Power iteration with two-sided bounds for the quantum dimer model on a graph of twelve sites and 24 bonds

The bonds ⟨ij⟩ are 1–2, 1–3, 1–4, 2–5, 2–6, 3–5, 3–7, 4–6, 4–7, 4–8, 4–9, 5–10, 6–10, 6–11, 6–12, 7–10, 7–11, 7–12, 8–10, 8–11, 8–12, 9–10, 9–11, 9–12. The states are the coverings of all sites by disjoint bonds. Each way of re-pairing two dimers has amplitude −t, and adds v to the energy of the covering that allows it. Enclose the lowest eigenvalue E₀ for
  (a) t = 3; v = −2
  (b) t = 1; v = 2
  (c) t = 3; v = −1

Bounds are rounded outwards (lower ones down, upper ones up). Percentages come from the rounded numbers as printed.

(a) No off-diagonal element is positive, so by Perron–Frobenius some ground state is nonnegative and has every symmetry. Up to the site permutations (1 2 5 3)(4 6 10 7)(8 11 9 12), (8 9) and (2 3)(6 7), the amplitudes (with their weights) are ψ₁ on [1–2 3–5 4–6 7–10 8–11 9–12] (4), ψ₂ on [1–2 3–5 4–6 7–11 8–10 9–12] (16), ψ₃ on [1–2 3–5 4–7 6–10 8–11 9–12] (4), ψ₄ on [1–2 3–5 4–7 6–11 8–10 9–12] (16), ψ₅ on [1–2 3–5 4–8 6–11 7–12 9–10] (8), ψ₆ on [1–2 3–7 4–6 5–10 8–11 9–12] (8), ψ₇ on [1–2 3–7 4–8 5–10 6–11 9–12] (16), ψ₈ on [1–4 2–6 3–7 5–10 8–11 9–12] (2). The weight w counts the configurations that share an amplitude. H is symmetric for the squared norm Σ wψ², and ⟨H⟩ = Σ wψ(Hψ)/Σ wψ². On the amplitudes, H acts as
  (Hψ)₁ = −21ψ₁ − 12ψ₂ − 6ψ₃ − 6ψ₆
  (Hψ)₂ = −3ψ₁ − 22ψ₂ − 9ψ₄ − 3ψ₅ − 3ψ₇
  (Hψ)₃ = −6ψ₁ − 17ψ₃ − 12ψ₄
  (Hψ)₄ = −9ψ₂ − 3ψ₃ − 20ψ₄ − 3ψ₅
  (Hψ)₅ = −6ψ₂ − 6ψ₄ − 23ψ₅
  (Hψ)₆ = −3ψ₁ − 13ψ₆ − 6ψ₇ − 3ψ₈
  (Hψ)₇ = −3ψ₂ − 3ψ₆ − 14ψ₇
  (Hψ)₈ = −12ψ₆ − 13ψ₈

For any positive ψ, E₀ lies between the least and the greatest ratio Hψ/ψ (Collatz–Wielandt), taken entry by entry. A well-chosen constant minus H amplifies the ground state. Apply −13 − H repeatedly, removing common factors. Each row gives valid bounds, rounded outwards, with the first entry that sets each, and the best are kept:
ψ | Hψ | least ratio | greatest ratio
(1, 1, 1, 1, 1, 1, 1, 1) | (−45, −40, −35, −35, −35, −25, −20, −25) | −45.0000 (ψ₁) | −20.0000 (ψ₇)
(32, 27, 22, 22, 22, 12, 7, 12) | (−1200, −975, −830, −815, −800, −330, −215, −300) | −37.7273 (ψ₃) | −25.0000 (ψ₈)
(784, 624, 544, 529, 514, 174, 124, 144) | (−28260, −22755, −20300, −19370, −18740, −5790, −4130, −3960) | −37.3162 (ψ₃) | −27.5000 (ψ₈)
The last ψ has ⟨H⟩ = −618382720/16993104 ≤ −36.3902.

Hence −37.3162 ≤ E₀ ≤ −36.3902, a gap of 5.0% of the trial energy's depth below the best unsymmetrized configuration (at −18). Numerically (uncertified) E₀ ≈ −36.4269, so the lower bound has 96% of the slack.

(b) Now
  (Hψ)₁ = 17ψ₁ − 4ψ₂ − 2ψ₃ − 2ψ₆
  (Hψ)₂ = −ψ₁ + 14ψ₂ − 3ψ₄ − ψ₅ − ψ₇
  (Hψ)₃ = −2ψ₁ + 13ψ₃ − 4ψ₄
  (Hψ)₄ = −3ψ₂ − ψ₃ + 12ψ₄ − ψ₅
  (Hψ)₅ = −2ψ₂ − 2ψ₄ + 11ψ₅
  (Hψ)₆ = −ψ₁ + 9ψ₆ − 2ψ₇ − ψ₈
  (Hψ)₇ = −ψ₂ − ψ₆ + 6ψ₇
  (Hψ)₈ = −4ψ₆ + 9ψ₈

Apply 13 − H repeatedly:
ψ | Hψ | least ratio | greatest ratio
(1, 1, 1, 1, 1, 1, 1, 1) | (9, 8, 7, 7, 7, 5, 4, 5) | 4.0000 (ψ₇) | 9.0000 (ψ₁)
(4, 5, 6, 6, 6, 8, 9, 8) | (20, 33, 46, 45, 44, 42, 41, 40) | 4.5555 (ψ₇) | 7.6667 (ψ₃)
(32, 32, 32, 33, 34, 62, 76, 64) | (228, 207, 220, 234, 244, 310, 362, 328) | 4.7631 (ψ₇) | 7.1765 (ψ₅)
(188, 209, 196, 195, 198, 496, 626, 504) | (976, 1329, 1392, 1319, 1370, 2520, 3051, 2552) | 4.8738 (ψ₇) | 7.1021 (ψ₃)
The last ψ has ⟨H⟩ = 55685408/10662144 ≤ 5.2228.

Hence 4.8738 ≤ E₀ ≤ 5.2228, a gap of 13% of the trial energy's depth below the best unsymmetrized configuration (at 8). Numerically E₀ ≈ 5.0629, so the lower bound has 54% of the slack.

(c) Now
  (Hψ)₁ = −12ψ₁ − 12ψ₂ − 6ψ₃ − 6ψ₆
  (Hψ)₂ = −3ψ₁ − 14ψ₂ − 9ψ₄ − 3ψ₅ − 3ψ₇
  (Hψ)₃ = −6ψ₁ − 10ψ₃ − 12ψ₄
  (Hψ)₄ = −9ψ₂ − 3ψ₃ − 13ψ₄ − 3ψ₅
  (Hψ)₅ = −6ψ₂ − 6ψ₄ − 16ψ₅
  (Hψ)₆ = −3ψ₁ − 8ψ₆ − 6ψ₇ − 3ψ₈
  (Hψ)₇ = −3ψ₂ − 3ψ₆ − 10ψ₇
  (Hψ)₈ = −12ψ₆ − 8ψ₈

Apply −9 − H repeatedly:
ψ | Hψ | least ratio | greatest ratio
(1, 1, 1, 1, 1, 1, 1, 1) | (−36, −32, −28, −28, −28, −20, −16, −20) | −36.0000 (ψ₁) | −16.0000 (ψ₇)
(27, 23, 19, 19, 19, 11, 7, 11) | (−780, −652, −580, −568, −556, −244, −172, −220) | −30.5264 (ψ₃) | −20.0000 (ψ₈)
(537, 445, 409, 397, 385, 145, 109, 121) | (−15108, −12896, −12076, −11548, −11212, −3788, −2860, −2708) | −29.5257 (ψ₃) | −22.3801 (ψ₈)
The last ψ has ⟨H⟩ = −261950952/9086122 ≤ −28.8297.

Hence −29.5257 ≤ E₀ ≤ −28.8297, a gap of 3.5% of the trial energy's depth below the best unsymmetrized configuration (at −9). Numerically E₀ ≈ −28.8740, so the lower bound has 94% of the slack.